Replacing the long-range repulsion in a C₁₂H₁₂ non-Kekulé diradical with one square by a short-range lower bound

The molecule is C₁₂H₁₂, with the SMILES [CH2]C(=C)C(=C)C(=C)C1=CC([CH2])=C1. Its 12 carbons, numbered in that order, have one π orbital each, and the 12 bonds are 1–2–3, 4–5, 6–7, 8–9–10–11, 2–4, 4–6, 6–8, 8–12 and 10–12. The Hamiltonian is H = −t Σ hᵢⱼ + U Σ nᵢ↑nᵢ↓ + Σ Vᵢⱼ(nᵢ − 1)(nⱼ − 1), where hᵢⱼ = Σσ (c†ᵢσ cⱼσ + h.c.) hops along a bond. Here t = 2.4 eV and U = 11.26 eV. The geometry is idealized as flat, with bonds of 1.4 Å, regular rings, radial bonds from the rings and 120° angles in the chains; 1–2–4–5, 2–4–6–8 and 4–6–8–9 are trans. The last sum has each pair of atoms once. At r Å apart, Vᵢⱼ is Ohno's form U/√(1 + (Ur/14.4)²) rounded to 0.01 eV, which at the shortest distances gives 7.59 eV at 1.40 Å, 6.11 eV at 1.98 Å and 5.25 eV at 2.425 Å.

E₀ is the lowest energy of this finite Pariser–Parr–Pople model with 12 π electrons. How much of the repulsion can a short-range model keep, while staying below it as an operator?

Bounds are rounded outwards (lower ones down, upper ones up), and the uniform repulsion W is rounded down. Errors come from the printed numbers.

Up to one-body terms the repulsion is ½Σᵢⱼ Vᵢⱼnᵢnⱼ, with Vᵢᵢ = U. Some of its rows are:
atom 1: 11.26, 7.59, 5.25, 5.25, 3.67, 4.68, 5.25, 3.28, 2.65, 2.28, 1.87, 2.65
atom 2: 7.59, 11.26, 7.59, 7.59, 5.25, 5.25, 4.68, 3.67, 2.79, 2.50, 2.03, 3.08
atom 3: 5.25, 7.59, 11.26, 5.25, 4.68, 3.67, 3.28, 2.87, 2.27, 2.13, 1.79, 2.60
atom 4: 5.25, 7.59, 5.25, 11.26, 7.59, 7.59, 5.25, 5.25, 3.60, 3.24, 2.50, 4.30
atom 5: 3.67, 5.25, 4.68, 7.59, 11.26, 5.25, 3.67, 4.68, 3.30, 3.31, 2.61, 4.70
atom 6: 4.68, 5.25, 3.67, 7.59, 5.25, 11.26, 7.59, 7.59, 4.99, 3.98, 2.91, 4.99

Put xᵢ = nᵢ − 1, so that Σxᵢ = 0; all eigenvalues below are on such neutral vectors. If V − W is positive semidefinite on them, dropping ½x·(V − W)x can only lower the energy. This is Onsager's argument, and it leaves the repulsion W and a one-body potential. The simpler model's ground state, tried in the full H, also gives an upper bound. A uniform on-site W can be as large as V's least eigenvalue, 1.680 eV, whose charge pattern is (0.08, −0.30, 0.10, 0.45, −0.14, −0.52, 0.17, 0.45, −0.25, 0.22, −0.05, −0.23). With W = 1.68 eV, the dropped term's mean in H's numerical ground state is spread over V's eigenvectors as follows.

eigenvalue v | ⟨x²⟩ along it | ½(v − 1.68)⟨x²⟩
1.680 | 0.6269 | 0.000
1.980 | 0.5800 | 0.087
2.465 | 0.5563 | 0.218
3.444 | 0.5022 | 0.443
4.385 | 0.4768 | 0.645
4.780 | 0.2923 | 0.453
5.412 | 0.2589 | 0.483
6.977 | 0.1790 | 0.474
9.358 | 0.1753 | 0.673
11.595 | 0.1085 | 0.538
21.900 | 0.0276 | 0.279

A small semidefinite program then chooses, for each of three ranges, a W that is positive semidefinite on neutral vectors and makes that mean nearly least, and V − W ⪰ 0 is checked exactly after rounding. The longest-ranged W is not shown. The table has each entry where some W isn't 0.

atom or pair | V | W on-site | W up to one bond
1 | 11.26 | 4.64 | 3.69
2 | 11.26 | 0.64 | 4.27
3 | 11.26 | 4.58 | 5.75
4 | 11.26 | 1.32 | 4.32
5 | 11.26 | 3.84 | 4.99
6 | 11.26 | 1.36 | 3.46
7 | 11.26 | 3.46 | 4.77
8 | 11.26 | 0.83 | 3.62
9 | 11.26 | 3.20 | 4.70
10 | 11.26 | 0.08 | 3.55
11 | 11.26 | 6.19 | 6.57
12 | 11.26 | 3.32 | 3.69
1–2 | 7.59 | 0 | 1.23
2–3 | 7.59 | 0 | 1.75
2–4 | 7.59 | 0 | 1.35
4–5 | 7.59 | 0 | 1.41
4–6 | 7.59 | 0 | 1.27
6–7 | 7.59 | 0 | 0.99
6–8 | 7.59 | 0 | 1.12
8–9 | 7.59 | 0 | 1.34
8–12 | 7.59 | 0 | 1.02
9–10 | 7.59 | 0 | 0.92
10–11 | 7.59 | 0 | 1.88
10–12 | 7.59 | 0 | 0.73

Each interacting model's energy is certified by Barta's inequality in Lieb's cone of spin-reflection-positive states, in about 14 s. The best determinant found, which breaks spin symmetry with |n↑ − n↓| up to 0.69, gives −21.909 eV, which is 1.455 eV above the last row's upper bound. Errors are measured from that bound, as shares of this correlation energy.

W | largest eigenvalue of V − W | dropped term's mean in H's state | Σ⟨nᵢ↑nᵢ↓⟩ in the simpler model | E₀ ≥ | E₀ ≤ | lower bound's error
none (Hartree) | 21.90 | 7.472 | degenerate | −32.846 | – | 652%
uniform on-site | 20.22 | 4.293 | 2.40 | −28.520 | −22.247 | 354%
on-site | 19.40 | 2.795 | 2.14 | −26.592 | −22.814 | 222%
up to one bond | 15.04 | 1.472 | 2.05 | −24.983 | −23.186 | 111%
up to two bonds | 8.24 | 0.851 | 1.99 | −24.284 | −23.282 | 63%
all of V | 0.00 | 0.000 | 1.89 | −23.365 | −23.364 | –

Cutting V off in the fluctuations x, while keeping the one-body potential, isn't safe. Taking U alone or U and the bonds' Vᵢⱼ as W leaves least eigenvalues of −9.58 and −11.39 eV in V − W, and gives energies of about −13.740 and −31.997 eV, the first of which is above E₀.